Ground-state conditions on ⟨X⟩ for the transverse-field Ising antiferromagnet on the stacked trellis lattice, J = (1, 1, 1, 1), h = 3

Spins 1/2 with Pauli matrices X, Y, Z sit on the infinite stacked trellis lattice (identical layers directly above each other). Its 3D cell has two sites (A1, A2), and A1(1,0,0) is A1 shifted by (1,0,0) cells. Each cell's seven bonds form four symmetry classes:
class 1, J₁ = 1: A1–A1(1,0,0), A2–A2(1,0,0) (in a layer, making chains)
class 2, J₂ = 1: A1–A2, A1–A2(1,0,0) (in a layer, making chains)
class 3, J₃ = 1: A1–A2(0,1,0) (in a layer, making dimers)
class 4, J₄ = 1: A1–A1(0,0,1), A2–A2(0,0,1) (between layers, making chains)
H = Σ J ZᵢZⱼ − h Σ Xᵢ counts each bond once, with h = 3. Bound x, the mean of ⟨X⟩ over the sites, from both sides, for every periodic state that has the least energy per site, e.

Bounds and ranges are rounded outwards (lower ends down, upper ends up). Widths and percentages come from the printed numbers.

Let z₁, z₂, z₃, z₄ be the means of ⟨ZZ⟩ over each class and x that of ⟨X⟩ over the sites. Then e = z₁ + z₂ + 0.5 z₃ + z₄ − 3x. A ground state is stationary, ⟨[H, O]⟩ = 0 for any local O. It is also stable, ⟨P†[H, P]⟩ ≥ 0, as no local operator P can lower its energy (Bratteli–Kishimoto–Robinson). Both conditions are linear in the state, so they survive averaging over symmetries.

Call A1 site 0 and its neighbours A1(1,0,0), A1(−1,0,0), A2, A2(1,0,0), A2(0,1,0), A1(0,0,1), A1(0,0,−1) sites 1 to 7. Then
  [H, Z₀]/2i = 3Y₀
  [H, Y₀]/2i = −3Z₀ − X₀Z₁ − X₀Z₂ − X₀Z₃ − X₀Z₄ − X₀Z₅ − X₀Z₆ − X₀Z₇
For P = aZ₀ + ibY₀, stability reads a²(3x) + 2ab(3) + b²(3x − 2z₁ − 2z₂ − z₃ − 2z₄) ≥ 0 for all real a and b. So x > 0 and, since |⟨ZZ⟩| ≤ 1, the determinant gives 3x² + 7x ≥ 3. That alone proves x ≥ 0.369.
Stationarity of Y₀Z₁, with equivalent strings merged, is
  −x + 3⟨Y₀Y₁⟩ − 3z₁ − ⟨X₀Z₁Z₂⟩ − ⟨X₀Z₁Z₃⟩ − ⟨X₀Z₁Z₄⟩ − ⟨X₀Z₁Z₅⟩ − 2⟨X₀Z₁Z₆⟩ = 0.

Any state bounds e from above. These repeat a unit along the given cell vectors, perhaps with commuting or disjoint gates on top, so that interval arithmetic can evaluate them on the infinite lattice.
optimized unit | repeated by | e ≤
four unentangled spins | (1,0,1) (1,0,−1) (0,1,0) | −3.4 + 10⁻⁶
four spins with 14 commuting gates exp(−iθSᶻSᶻ), one a bond, in local axes | (1,0,1) (1,0,−1) (0,1,0) | −3.4278
one 16-site cluster | (3,−1,0) (1,1,0) (0,0,2) | −3.4163
one 16-site cluster joined by four 4-site gates | (3,−1,0) (1,1,0) (0,0,2) | −3.4264

The matrix ⟨P†Q⟩ over any list of operators is positive semidefinite in every state. A ground state averaged over symmetries keeps its energy, so entries can be equated under translations and 8 point operations, and many vanish or coincide by spin symmetries and time reversal. Optimizing over the remaining entries, or moments, is a semidefinite program, whose dual certificate is verified in interval arithmetic. The list is centred on A1, with 1 included, and reach is the sum of an operator's sites' distances from the centre, in bonds. This positivity uses X, Y, Z to reach 2 (90); H's own bond strings to reach 4 (58); other Pauli strings on bonds to reach 2 (80). Stability uses X, Y, Z to reach 1 (24); bond strings to reach 1 (63). The equations come from those short products O of two listed operators whose commutator needs no new moment. Each row minimizes and maximizes x, and also e where no trial energy is assumed.
row | constraints | moments | equations | x | width, of the possible 2 | e | seconds for x
1 | positivity, and e at most the unentangled state's | 1097 | 0 | 0.470 to 0.879 | 20% | ≥ −3.5090 | 1
2 | positivity, and e at most the best trial state's | 1097 | 0 | 0.501 to 0.853 | 18% | ≥ −3.5090 | 1
3 | positivity and stationarity, with no trial state | 1097 | 16 | −0.917 to 0.936 | 93% | −3.5047 to 4.1571 | 1
4 | row 3, and stability for P on one site | 1097 | 16 | 0.583 to 0.936 | 18% | −3.5047 to −3.0105 | 1
5 | row 3, and stability for sums of one-site operators | 1097 | 16 | 0.589 to 0.936 | 17% | −3.5047 to −3.1583 | 1
6 | row 5, with bond strings in those sums | 1392 | 58 | 0.616 to 0.934 | 16% | −3.5039 to −3.2225 | 3
7 | row 6 without stationarity | 1392 | 0 | 0.613 to 0.938 | 16% | −3.5090 to −3.2117 | 3
8 | row 6, and e at most the best trial state's | 1392 | 58 | 0.616 to 0.787 | 8.6% | ≥ −3.5039 | 3
9 | row 8 with longer lists | 3275 | 316 | 0.617 to 0.784 | 8.4% | ≥ −3.4997 | 31

Row 9 takes X, Y, Z to reach 2 (90) for stability. The trial energy alone (row 2) leaves a window of 0.352, stability and stationarity alone (row 6) leave 0.318, and together (row 8) they leave 0.171. With no wavefunction at all, the conditions prove e ≤ −3.2225, which is weaker than even the unentangled state.

The rows' certificates aren't printed. Row 9 gives the best lower bound on e, and a trial state the best upper one. So −3.4997 ≤ e ≤ −3.4278, which is 0.0278 to 0.0997 below the unentangled state's −3.4. Diagonalizing 16 sites with periods (2,0,−2) (1,1,1) (1,−1,1) gives an uncertified −3.4370.
The result is 0.617 ≤ x ≤ 0.784, from row 9. The unentangled state has 0.600, which is ruled out, and the best trial state has 0.638. Row 8 also bounds other symmetry-averaged means:
mean | proved range
z₁ | −0.623 to −0.223
z₂ | −0.259 to 0.010
z₃ | −0.633 to −0.332
ZZ on A1–A2(1,1,0) (2 steps apart) | 0.169 to 0.616
ZZ on A1–A2(0,0,1) (2 steps apart) | −0.034 to 0.250
ZZ on A1–A2(1,1,1) (3 steps apart) | −0.629 to −0.143

At other fields, row 6 needs no trial state to give:
h | x | e | width of e's range, relative to its lower end
1 | 0.201 to 0.812 | −2.6017 to −1.2975 | 50%
2 | 0.408 to 0.894 | −2.9275 to −2.2686 | 23%
4 | 0.804 to 0.957 | −4.2789 to −4.1843 | 2.2%
5 | 0.929 to 0.970 | −5.1889 to −5.1566 | 0.62%
7 | 0.979 to 0.984 | −7.1252 to −7.1174 | 0.11%